Casimir inequalities for a spin-1 Heisenberg strip with five sites and two triangles per cell

Each cell n ∈ ℤ has spins aₙ, bₙ, cₙ, dₙ and fₙ of length 1 (ħ = 1), and

H = Σₙ [2 (aₙ·bₙ + aₙ·cₙ + bₙ·dₙ + cₙ·dₙ + bₙ·cₙ) + cₙ·fₙ + fₙ·bₙ₊₁].

Bound the ground-state energy per cell, e, in exact rationals by adding angular momenta.

Bounds and percentage ranges are rounded outwards (lower ends down, upper ends up), but a fraction's decimal after ≈ is rounded to the nearest. The gap and percentages come from the printed bounds.

Averaged over n, let x = ⟨aₙ·bₙ + aₙ·cₙ + bₙ·dₙ + cₙ·dₙ⟩/4, y = ⟨bₙ·cₙ⟩ and z = ⟨cₙ·fₙ + fₙ·bₙ₊₁⟩/2, so that e = 8x + 2y + 2z. A block here is two groups of spins, with one coupling inside each and one between them. The pairs in a group of total length A add up to [A(A + 1) − Σs(s + 1)]/2, and groups of lengths A ≥ B have a scalar product in [−B(A + 1), AB]. A block's lowest level, averaged over its images under the lattice's symmetries, is a linear inequality on the means, and a linear program combines these.

Single bonds give x ≥ −2, y ≥ −2 and z ≥ −2, so e ≥ −16 − 4 − 4 = −24.

Blocks of three spins:
- With b₁ + c₁ of length 0, 1 or 2, 2 a₁·(b₁ + c₁) + b₁·c₁ is at least 0 − 2 = −2, −4 − 1 = −5 or −6 + 1 = −5, so 4x + y ≥ −5 (the last optimum had −10).
- f₁·(c₁ + b₂) ≥ −1×(2 + 1), so z ≥ −3/2 (was −2).
Then e = 2(4x + y) + 2z ≥ −10 − 3 = −13. An optimal point is x = −1, y = −1, z = −3/2.

Blocks of four spins:
- With b₁ + c₁ of length 0, 1 or 2, 2 (a₁ + d₁)·(b₁ + c₁) + 3 b₁·c₁ is at least 0 − 6 = −6, −6 − 3 = −9 or −12 + 3 = −9, so 8x + 3y ≥ −9 (was −11).
- c₁·(a₁ + d₁ + f₁) ≥ −1×(3 + 1), so 2x + z ≥ −4.
Then e = (2/3)(8x + 3y) + (4/3)(2x + z) + (2/3)z ≥ −6 − 16/3 − 1 = −37/3 ≈ −12.3333. An optimal point is x = −5/4, y = 1/3, z = −3/2. Such blocks of five or six gain nothing in x, y and z alone.

Bring in the uncoupled p = ⟨aₙ·fₙ + dₙ·fₙ + fₙ·aₙ₊₁ + fₙ·dₙ₊₁⟩/4, q = ⟨aₙ·dₙ⟩ and r = ⟨bₙ·fₙ + fₙ·cₙ₊₁⟩/2, which must cancel in the end:
- With a₁ + b₁ + d₁ + f₁ of length 0, 1, 2, 3 or 4, 3 c₁·(a₁ + b₁ + d₁ + f₁) + a₁·b₁ + a₁·d₁ + a₁·f₁ + b₁·d₁ + b₁·f₁ + d₁·f₁ is at least −4, −9, −10, −10 or −9, so 8x + 3y + 3z + 2p + q + r ≥ −10.
- With a₁ + b₁ + d₁ of length 0, 1, 2 or 3, −2 f₁·(a₁ + b₁ + d₁) + a₁·b₁ + a₁·d₁ + b₁·d₁ is at least 0 − 3 = −3, −2 − 2 = −4, −4 + 0 = −4 or −6 + 3 = −3, so 2x − 4p + q − 2r ≥ −4.
- a₁·d₁ ≤ 1×1, so q ≤ 1.
Then e = (2/5)(8x + 3y) + (4/15)(8x + 3y + 3z + 2p + q + r) + (6/5)(2x + z) + (2/15)(2x − 4p + q − 2r) − (2/5)q ≥ −18/5 − 8/3 − 24/5 − 8/15 − 2/5 = −12. An optimal point is x = −3/2, y = 1, z = −1, p = 1, q = 1, r = −1.

All two-group blocks of up to six among seven consecutive spins (ordered a₁, b₁, c₁, d₁, f₁, a₂, …), with 15 unknowns, stay at −12. The uncoupled p, q and r were picked with hindsight, by trying subsets of the means in this program's certificate.

From above, take products of blocks in which two groups at full length are coupled to their least total spin. The projection theorem gives the moments, and a bond between blocks has their product. Periods of 1 and 2 cells were searched.
- Single spins, repeated every cell: point a₁, d₁, f₁ up and b₁, c₁ down. Then x = −1, y = 1 and z = −1, so e ≤ −8.
- Pairs: nothing lower was found.
- Up to five spins, repeated every cell: couple a₁ + d₁ + f₁ (spin 3) with b₁ + c₁ (spin 2) to total spin 1, pointing up, so that, for example, ⟨a₁·b₁⟩ = −4/3, ⟨aᶻ₁⟩ = 2/3 and ⟨bᶻ₁⟩ = −1/2. Then x = −4/3, y = 1 and z = (−4/3 − 1/3)/2 = −5/6, so e ≤ −31/3 ≈ −10.3333.

Numerically, weighted clusters of 8 spins certify e ≥ −11.480 (0.2 s for the best cluster tried), and a matrix-product state of bond dimension 32 certifies e ≤ −11.391 (1 s). The gap between the rational bounds −12 and −31/3 is 1.67, about 15% of |e| ≈ 11.391. By the numerical bounds, the rational lower bound's own error is 31 to 37% of that gap.

The matrix-product state has x = −1.3505, y = 0.8197, z = −1.1135, p = 0.7562, q = 1.0000 and r = −0.5263 (uncertified). Its excess over −12 is the sum of each inequality's slack times its multiplier:

inequality | slack | multiplier | product
8x + 3y ≥ −9 | 0.6551 | 2/5 | 0.2620
8x + 3y + 3z + 2p + q + r ≥ −10 | 0.3007 | 4/15 | 0.0802
2x + z ≥ −4 | 0.1855 | 6/5 | 0.2226
2x − 4p + q − 2r ≥ −4 | 0.3268 | 2/15 | 0.0436
q ≤ 1 | 0.0000 | 2/5 | 0.0000

These products, from the rounded means, add up to 0.6084.

With coupling J on the z bonds, e = 8x + 2y + 2Jz. Leaving out the uncoupled pairs, the inequalities above give:

J | optimal x, y, z | e ≥
0 to 2/3 | −3/2, 1, −1 | −10 − 2J
2/3 to 8 | −5/4, 1/3, −3/2 | −28/3 − 3J